Bottom of the lowest band, from local energies, in a rhombohedral lattice with space group R3̄c

A particle in the infinite continuum has H = −∇² + V, where

V = −2 C₁ + 4 C₂
C₁ = cos(2x + 2z) + cos(2y − 2z) + cos(2x − 2y − 2z)
C₂ = [sin(2x − y) − sin(x − 2y) − sin(x + y)] sin 3z

The coordinates are the phases bᵢ·r of the conventional cell's reciprocal basis, so ∇² = ∂x² + ∂x∂y + ∂y² + 0.25∂z², with energies in units of ħ²b₁²/2m. Reciprocal vectors G = (h, j, l) have integer entries with j + l − h divisible by 3, and |G|² = h² + hj + j² + 0.25l². Bound the least energy E₀, which is measured from V's mean.

Bounds are rounded outwards (lower ones down, upper ones up). Percentages come from the printed numbers.

Term by term V ≥ −(2×3 + 4×3) = −18, and subdividing the cell proves V ≥ v = −11.3. To improve on E₀ ≥ −11.3, write H = (∇ + ∇S)†·(∇ + ∇S) + ε, with S real and periodic. Here ε = V + ∇²S − |∇S|² is the local energy of exp(−S). The first term is nonnegative and annihilates exp(−S), so min ε ≤ E₀ ≤ max ε (Barta).

Build S from C₁ and C₂. Each symmetrized wave C below has −∇²C = tC, so its coefficient in ∇Cᵢ·∇Cⱼ is that in CᵢCⱼ times (tᵢ + tⱼ − t)/2.

wave | t | size at most
C₁ | 5 | 3
C₂ | 5.25 | 3
C₃ = cos(2x − y) + cos(x − 2y) + cos(x + y) | 3 | 3
C₄ = cos(3x − 2y − z) − cos(3x − y + z) − cos(2x − 3y − z) + cos(2x + y + z) + cos(x − 3y + z) − cos(x + 2y − z) | 7.25 | 6
C₅ = cos(2x − 4z) + cos(2y + 4z) + cos(2x − 2y + 4z) | 8 | 3
C₆ = cos 3x + cos 3y + cos(3x − 3y) | 9 | 3
C₇ = cos 6z | 9 | 1
C₈ = cos(4x − 2y) + cos(2x − 4y) + cos(2x + 2y) | 12 | 3
C₉ = [cos(2x − y) + cos(x − 2y) + cos(x + y)] cos 6z | 12 | 3
C₁₀ = cos(4x − 3y + z) − cos(4x − y − z) − cos(3x − 4y + z) + cos(3x + y − z) + cos(x − 4y − z) − cos(x + 3y + z) | 13.25 | 6
C₁₁ = cos(3x − 2y + 5z) − cos(3x − y − 5z) − cos(2x − 3y + 5z) + cos(2x + y − 5z) + cos(x − 3y − 5z) − cos(x + 2y + 5z) | 13.25 | 6
C₁₂ = cos(3x + 6z) + cos(3y − 6z) + cos(3x − 3y − 6z) | 18 | 3
C₁₃ = cos(3x − 6z) + cos(3y + 6z) + cos(3x − 3y + 6z) | 18 | 3
C₁₄ = cos(4x − 3y − 5z) − cos(4x − y + 5z) − cos(3x − 4y − 5z) + cos(3x + y + 5z) + cos(x − 4y + 5z) − cos(x + 3y − 5z) | 19.25 | 6
C₁₅ = cos(4x + 4z) + cos(4y − 4z) + cos(4x − 4y − 4z) | 20 | 3
C₁₆ = [cos(4x − 2y) + cos(2x − 4y) + cos(2x + 2y)] cos 6z | 21 | 3

C₁² = 3/2 + C₅ + C₈ + (1/2) C₁₅, so |∇C₁|² = 15/2 + C₅ − C₈ − (5/2) C₁₅
C₁C₂ = −(1/4) C₄ − (1/4) C₁₀ + (1/4) C₁₁ + (1/4) C₁₄, so ∇C₁·∇C₂ = −(3/8) C₄ + (3/8) C₁₀ − (3/8) C₁₁ − (9/8) C₁₄
C₂² = 3/4 − (1/2) C₃ + (1/2) C₆ − (3/4) C₇ − (1/4) C₈ + (1/2) C₉ − (1/4) C₁₂ − (1/4) C₁₃ + (1/4) C₁₆, so |∇C₂|² = 63/16 − (15/8) C₃ + (3/8) C₆ − (9/16) C₇ + (3/16) C₈ − (3/8) C₉ + (15/16) C₁₂ + (15/16) C₁₃ − (21/16) C₁₆

For S = s₁C₁ + s₂C₂, ε has mean −7.5 s₁² − 3.9375 s₂², and its terms include C₁ times −2 − 5 s₁ and C₂ times 4 − 5.25 s₂.

The coefficients −0.4 and 16/21 would make ∇²S cancel V. Tuned for a term-by-term estimate, S = −0.2 C₁ + 0.24 C₂ gives
ε = −0.5268 − C₁ + 2.74 C₂ + 0.108 C₃ − 0.036 C₄ − 0.04 C₅ − 0.0216 C₆ + 0.0324 C₇ + 0.0292 C₈ + 0.0216 C₉ + 0.036 C₁₀ − 0.036 C₁₁ − 0.054 C₁₂ − 0.054 C₁₃ − 0.108 C₁₄ + 0.1 C₁₅ + 0.0756 C₁₆.
The waves add up to at most 14.061 in size, so E₀ ≥ −14.59, which is no better than v.

Tuned for the true minimum, S = −0.19 C₁ + 0.45 C₂ gives
ε = −1.06809375 − 1.05 C₁ + 1.6375 C₂ + 0.3796875 C₃ − 0.064125 C₄ − 0.0361 C₅ − 0.0759375 C₆ + 0.11390625 C₇ − 0.00186875 C₈ + 0.0759375 C₉ + 0.064125 C₁₀ − 0.064125 C₁₁ − 0.18984375 C₁₂ − 0.18984375 C₁₃ − 0.192375 C₁₄ + 0.09025 C₁₅ + 0.26578125 C₁₆.
At (0, π/2, 3π/2), ε ≈ −4.93, and subdivision proves −5.15 ≤ ε ≤ 5.2 everywhere.

Since min ε is concave in S, it can be maximized numerically, and then proved by subdivision. The listed waves join S in order of their terms' sizes in the last ε above. The shortfall is measured from the upper end of −3.408 ≤ E₀ ≤ −3.407, which Ritz's method and a Schur complement give in 549 fully symmetric functions (the ground state is positive, so it has that symmetry).

waves in S | rounded coefficients of C₁, C₂ | E₀ ≥ | relative shortfall | time
C₁ and C₂ | −0.19, 0.46 | −5.15 | 51% | 0.9 s
+ C₃, C₁₄ | −0.26, 0.48 | −4.64 | 36% | 0.7 s
+ C₁₂, C₁₃, C₁₆ | −0.25, 0.58 | −4.25 | 25% | 0.9 s
+ C₄, C₆, C₁₀, C₁₁, C₁₅ | −0.28, 0.58 | −4.03 | 18% | 1.1 s
+ C₅, C₇, C₈, C₉ | −0.27, 0.58 | −3.94 | 16% | 1.3 s

Add one wave to C₁ and C₂ and optimize again, for six of the 14 others. C₃ with a rounded coefficient of 0.064 gives E₀ ≥ −4.92 (removing 13% of the shortfall), C₄ with −0.011 gives −5.06 (5.2%), C₁₂ with −0.0084 gives −4.95 (11%), C₁₃ with −0.016 gives −4.74 (24%) and C₁₆ with 0.015 gives −4.95 (11%). C₁₄ removes little or nothing.

Second-order perturbation theory gives −2²×(3/2)/5 − 4²×(3/4)/5.25 ≈ −3.486, which is provably too low, by about 2.3% of |E₀|.